Where are the electrons of Rn²³⁺?

The radon ion Rn²³⁺ has 63 electrons and a fixed nucleus, with H = Σᵢ(−½∇ᵢ² − 86/rᵢ) + W (continuum, nonrelativistic, atomic units), where W sums 1/rᵢⱼ over 1953 pairs. Let n count the electrons within R of the nucleus. Bound ⟨n⟩ in an exact ground state, of energy E, for R = 0.023, 0.081, 0.22, 0.4 and 0.91 bohr.

Bounds are rounded outwards (lower ones down, upper ones up). The gap and percentages come from the printed numbers.

The Hartree–Fock determinant [Kr] 4d¹⁰ 4f¹⁴ 5s² 5p ²P° gives E ≤ −21661. So for any number t, a lower bound L on H + tn gives, in the ground state, t⟨n⟩ ≥ L − E ≥ L + 21661. Smearing the 63 electrons to Gaussians of width s lowers their repulsion, and their difference from a screening charge (charges q shaped like exp(−r²/a²)) has a positive Coulomb energy. Dropping that square gives Onsager's inequality W ≥ Σᵢu(rᵢ) − D, with u(r) = maxₛ[Σq erf(r/√(a² + s²))/r − 1/(√(2π)s)] and D = ΣΣqq′/√(π(a² + a′²)). That leaves independent electrons, whose lowest levels we add up. At t = 0, (q, a) = (1.9, 0.018), (6.8, 0.052), (18.1, 0.14), (35.7, 0.36) gives D ≤ 7103.52 (the unrounded sum of self-energies near 80.0, 355, 934, 1412 and cross terms near 265, 275, 212, 930, 753, 1888). At a few radii, with one term for each Gaussian and the smeared electron's self-energy last, adding the terms as rounded:

r | best s | u(r) | screened charge 86 − ru
0.01 | 0.012 | 92 + 142 + 145 + 112 − 33 = 458 | 81.4
0.03 | 0.017 | 58 + 127 + 143 + 112 − 23 = 417 | 73.5
0.1 | 0.037 | 19.0 + 66.2 + 121.5 + 108.5 − 10.8 = 304.4 | 55.6
0.3 | 0.088 | 6.3 + 22.7 + 59.7 + 89.0 − 4.5 = 173.2 | 34.0
1 | 0.37 | 1.90 + 6.80 + 18.09 + 35.48 − 1.08 = 61.19 | 24.8

Lower bounds on the filled levels of −½∇² − 86/r + u are 1s² −3255.63, 2s² −577.96, 2p⁶ −560.11, 3s² −158.61, 3p⁶ −149.72, 3d¹⁰ −132.80, 4s² −53.84, 4p⁶ −49.75, 4d¹⁰ −42.04, 4f¹⁴ −31.35, 5s² −25.17, 5p −23.46, so E ≥ −14910.66 − 7103.52 ≥ −22015. That gap, 354 or 1.6% of the upper bound's size, gets divided by t, so t can't be small, while a large t distorts the atom.

The term tn is a barrier of radius R for t > 0, which bounds the count from below, and a well for t < 0, which bounds it from above. The screening is refitted each time. The table has the best t tried from a round series, and, if that gives information, a smaller and a larger one.

R | t | L | count
0.023 | 700 | −20699 | ≥ 1.3
0.023 | 1500 | −19347 | ≥ 1.5
0.023 | 3000 | −17331 | ≥ 1.4
0.023 | −700 | −23461 | ≤ 2.6
0.023 | −1500 | −25301 | ≤ 2.5
0.023 | −3000 | −29512 | ≤ 2.7
0.081 | 150 | −20565 | ≥ 7.3
0.081 | 300 | −19259 | ≥ 8.0
0.081 | 700 | −16679 | ≥ 7.1
0.081 | −150 | −23621 | ≤ 13.1
0.081 | −300 | −25418 | ≤ 12.6
0.081 | −700 | −31275 | ≤ 13.8
0.22 | 50 | −20641 | ≥ 20.4
0.22 | 100 | −19387 | ≥ 22.7
0.22 | 200 | −17445 | ≥ 21.0
0.22 | −50 | −23528 | ≤ 37.4
0.22 | −100 | −25236 | ≤ 35.8
0.22 | −200 | −29224 | ≤ 37.9
0.4 | 20 | −21133 | ≥ 26.4
0.4 | 50 | −20015 | ≥ 32.9
0.4 | 100 | −18449 | ≥ 32.1
0.4 | −30 | −23524 | ≤ 62.1
0.4 | −70 | −25723 | ≤ 58.1
0.4 | −150 | −30511 | ≤ 59.0
0.91 | 20 | −20799 | ≥ 43.1
0.91 | 50 | −19296 | ≥ 47.3
0.91 | 100 | −17556 | ≥ 41.0
0.91 | −700 | −66091 | ≤ 63.5 (no information)

For the barrier of height 300 and radius 0.081, (q, a) = (2, 0.019), (5.1, 0.057), (19.4, 0.15), (35.9, 0.37) gives D ≤ 6572.40 and, per electron, the lower bounds 1s² −2997.64, 2s² −435.11, 2p⁶ −379.37, 3s² −135.37, 3p⁶ −125.36, 3d¹⁰ −122.24, 4s² −48.60, 4p⁶ −44.81, 4d¹⁰ −39.30, 4f¹⁴ −33.59, 5s² −23.64, 5p −22.07, so H + tn ≥ −12685.69 − 6572.40 ≥ −19259. Hence ⟨n⟩ ≥ (−19259 + 21661)/300 ≥ 8.0. Keeping the screening of t = 0 would give only 7.8.

For the well of depth 300 and radius 0.081, (q, a) = (2.1, 0.018), (11.3, 0.059), (14.3, 0.14), (34.7, 0.35) gives D ≤ 7757.15 and, per electron, the lower bounds 1s² −3510.88, 2p⁶ −777.73, 2s² −763.08, 3s² −172.62, 3d¹⁰ −170.54, 3p⁶ −162.56, 4s² −56.83, 4p⁶ −52.64, 4d¹⁰ −49.97, 4f¹⁴ −29.55, 5s² −26.17, 5p −24.44, so H + tn ≥ −17659.98 − 7757.15 ≥ −25418. Hence ⟨n⟩ ≤ (−25418 + 21661)/(−300) ≤ 12.6.

Taking the best rows, and that the count lies between 0 and 63:

R | subshells with ⟨r⟩ < R | determinant's count | certified count | enclosed charge 86 − ⟨n⟩
0.023 | 1s | 2.0 | 1.5 to 2.5 | 83.5 to 84.5
0.081 | 1s 2s 2p | 10.0 | 8.0 to 12.6 | 73.4 to 78.0
0.22 | 1s 2s 2p 3s 3p 3d | 28.3 | 22.7 to 35.8 | 50.2 to 63.3
0.4 | 1s 2s 2p 3s 3p 3d 4s 4p 4d 4f | 46.1 | 32.9 to 58.1 | 27.9 to 53.1
0.91 | 1s 2s 2p 3s 3p 3d 4s 4p 4d 4f 5s 5p | 62.0 | 47.3 to 63.0 | 23.0 to 38.7

The intervals span 50%, 46%, 46%, 55% and 25% of the determinant's counts. On average at most 15.7 electrons lie beyond 0.91 bohr.